Anharmonic zero-point energy of HNF⁻

In dimensionless normal coordinates q ∈ ℝ³, without rotational and Coriolis terms, model HNF⁻ by H = Σωᵢ(pᵢ² + qᵢ²)/2 + V₃ + V₄ + 3Σqᵢ⁶, with pᵢ = −i∂ᵢ. In cm⁻¹, ω₁ = 3283 (N–H stretch), ω₂ = 1295 (bend) and ω₃ = 663 (N–F stretch), and

V₃ = −414q₁³ + 274q₁q₂² − 190q₁q₂q₃ − 30q₂³ − 66q₂²q₃ − 49q₃³,
V₄ = 64q₁⁴ − 177q₁²q₂² + 99q₁²q₂q₃ − 14q₁²q₃² + 14q₂⁴ − 17q₂³q₃ + 16q₂²q₃² + 5.3q₃⁴.

These are the leading terms, rounded, of a fit to B3LYP/def2-TZVPPD gradients, and the sextic wall is added by hand. Bound the lowest eigenvalue E. All claims are about this model, not about experiment.

Bounds, including any figure marked "at least", are rounded outwards (lower ones down, upper ones up), and the threshold for t is rounded up. Widths and percentages come from the printed numbers.

The wall is needed. Without it, the potential along q = t(1, 1, 0) is 2289t² − 170t³ − 99t⁴, negative beyond t = 4.03, so a wave packet moved out there has arbitrarily low energy.

The harmonic ground state has energy 2620.5, plus ¾(64 + 14 + 5.3) + ¼(−177 − 14 + 16) = 18.725 from V₄ and 16.875 from the wall. So E ≤ 2656.1. At second order, V₃'s mean slopes lower this by 484²/6566 + 45²/2590 + 106.5²/1326 = 45.01, and its three-quantum states by 18.52 (13.05 from q₁³). The result, 2592.57, is no bound.

For polynomials Wᵢ(q), ‖(∂ᵢ + Wᵢ)ψ‖² ≥ 0 says that pᵢ² ≥ ∂ᵢWᵢ − Wᵢ². So E ≥ L if the potential plus Σωᵢ(∂ᵢWᵢ − Wᵢ²)/2 − L is a sum of squares. A semidefinite program finds W and a Gram matrix of size 20, which are then made exact and checked. The slack is the distance from L to the best upper bound, 2597.97, relative to the 58.1 by which the harmonic state lies above that.

terms in Wᵢ | coefficients | L | slack | time
linear | 12 | 1887.3 | 1220% | 100 ms
linear, and qᵢ², qᵢ³ | 18 | 2278.8 | 549% | 100 ms
any quadratic (without qᵢ³) | 30 | 2127.9 | 809% | 100 ms
cubic in qᵢ and one other mode | 48 | 2540.5 | 99% | 100 ms
any cubic | 60 | 2585.7 | 21% | 200 ms

Ritz's method gives E ≤ 2613.27 with up to 2 quanta (10 states), 2598.38 with up to 4 quanta (35 states), 2598.02 with up to 6 quanta (84 states) and 2597.97 with up to 14 quanta (680 states).

The last certificate's largest terms are

W₁ ≈ 0.994q₁ − 0.121q₁² − 0.102 + 0.037q₂² − 0.03q₂q₃
W₂ ≈ 0.993q₂ + 0.111q₁q₂ − 0.066q₁²q₂ − 0.043q₁q₃ − 0.038q₂q₃
W₃ ≈ 1.007q₃ − 0.108 − 0.068q₃² − 0.046q₁q₂ + 0.024q₁²q₂

To first order, −414q₁³ calls for 3·(−414)/9849 = −0.13 as the coefficient of q₁² in W₁; the optimum has −0.12. The dual program is a relaxation: it minimizes the energy over moments of q that obey just these inequalities. The next table gives the fall in L when one Wᵢ alone is kept linear, and uncertified moments for linear W / cubic W / the best Ritz state.

mode | loss | ⟨q⟩ | ⟨q²⟩ | ⟨q⁴⟩
1 (3283) | 290 | −0.001 / 0.148 / 0.141 | 0.671 / 0.551 / 0.538 | 8.15 / 0.85 / 0.89
2 (1295) | 18 | −0.114 / 0.034 / 0.033 | 0.856 / 0.509 / 0.504 | 8.73 / 0.78 / 0.75
3 (663) | 20 | 0.179 / 0.148 / 0.139 | 0.805 / 0.517 / 0.503 | 4.21 / 0.80 / 0.75

Of the first row's slack, the second row (one-mode terms) removes 55%, and the fourth (those and pairs of modes) 92%. For this model of HNF⁻, 2585.7 ≤ E ≤ 2597.97, a width of 0.47% of E. The harmonic value 2620.5 is too high by at least 22, and the second-order one is not excluded. With the wall raised from 3, the same methods give [2608, 2632] (width 24) at 9 and [2673, 2719] (width 46) at 30.

Gaps and ratios use the printed bounds unless stated. Intermediate decimals and uncertified values are each rounded from full precision, but the second-order result uses the printed terms. The final lower bound is the row 'any cubic', and needs its whole certificate, not just the terms printed.